Glauber dynamics of the Ising antiferromagnet in a field on the honeycomb lattice

Every site of the honeycomb lattice (each site has 3 neighbours) has a spin + or −. A configuration's weight has a factor 1/2 per bond with equal spins and 5 per +. At rate 1 each site is redrawn given the rest. Bound the generator's least nonzero decay rate Δ, for all large periodic systems whose sides are multiples of 6 cells.

All bounds and ranges are rounded outwards (lower limits down, upper ones up). The percentage width comes from the printed bounds.

Dobrushin's bound. A one-site difference between two coupled copies heals at rate 1. It spreads to a neighbour no faster than its influence, the total variation by which it changes that neighbour's law. So Δ ≥ 1 − Σ influence. Throughout, outside neighbours are treated as independent, even if shared or adjacent, which only adds cases. A site's law, as one neighbour (the partner) changes, with one row for each value of its odds:
other neighbours | odds +:− without the partner | P(+) if the partner is +, − | influence
++ | 5:4 | 5/13, 5/7 | 30/91
+− | 5:1 | 5/7, 10/11 | 15/77
−− | 20:1 | 10/11, 40/41 | 30/451
Here 1 − (3·30/91) gives Δ ≥ 1/91.

Pairs. Minus the generator is a sum H of projectors hₓ = 1 − (conditional average over site x), which commute unless adjacent, so H² ≥ H + Σ{h,h′} over bonds. Also {h,h′} ≥ −c(h + h′), with c the two sites' maximal correlation given the rest. The largest distinct values:
their odds without each other | joint weights | c²
5:4, 5:4 | [[25,40], [40,16]] | 1200²/(65·56·65·56) = 900/8281
So the largest c equals the largest influence, and this gains nothing on Dobrushin.

The coefficient of h may depend on the other sites, which h leaves alone. An exact check shows {h,h′} + ah + a′h′ ≥ 0 with these a, listed by the site's odds without its partner, for partner +, −:
5:4 → 0.26, 0.43; 20:1 → 0.07, 0.26; 5:1 → 0.18, 0.36
Over its bonds, a site's a add up to 3·0.26 = 0.78 amid +++; 0.43 + 2·0.18 = 0.79 amid ++−; 0.07 + 2·0.36 = 0.79 amid +−−; 3·0.26 = 0.78 amid −−−. The largest possible sum is 0.79, so Δ ≥ 0.21.

Clusters. A semidefinite program shares the products in H² among the bonds and the connected sets of k sites, so that each set's Σb{h,h′} + Σah is ≥ 0 for every boundary. Then Δ ≥ 1 − Σa, summed over the sets that contain a site.
k | shapes | boundary cases | Δ ≥ (each a constant) | Δ ≥ (each a depends on the neighbours) | unknowns in the latter | seconds
2 | 1 | 6 | 0.0109 | 0.225 | 6 | 0.02
3 | 1 | 18 | 0.120 | 0.248 | 20 | 0.06
4 | 2 | 37 | 0.248 | 0.270 | 36 | 0.2
5 | 2 | 84 | 0.251 | 0.273 | 65 | 3
Without the positive products of non-neighbours, k = 5 gives 0.244.

Upper bound. Δ ≤ ⟨H²⟩/⟨H⟩ for any test function. Take Σεₓuₓ, with u = 1, −1 on +, − and ε alternating in sign. With dₓ = hₓuₓ, the ratio is 1 + 2Σ_bonds Re(ε*ε′)⟨dd′⟩/Σ_sites |ε|²⟨d²⟩. Each average lies between its extremes over all boundary conditions of a surrounding patch:
patch | ⟨d²⟩ | ⟨dd′⟩ | Δ ≤
6 sites (0.01 s) | 0.52 to 0.894 | 0.109 to 0.266 | 0.635
10 sites (0.01 s) | 0.546 to 0.802 | 0.119 to 0.23 | 0.555
14 sites (0.02 s) | 0.602 to 0.783 | 0.129 to 0.187 | 0.506
20 sites (0.4 s) | 0.668 to 0.773 | 0.144 to 0.182 | 0.442
Per cell, the last is 1 + (−6·0.144)/(2·0.773). So 0.273 ≤ Δ ≤ 0.442, a width of 38% of the upper bound.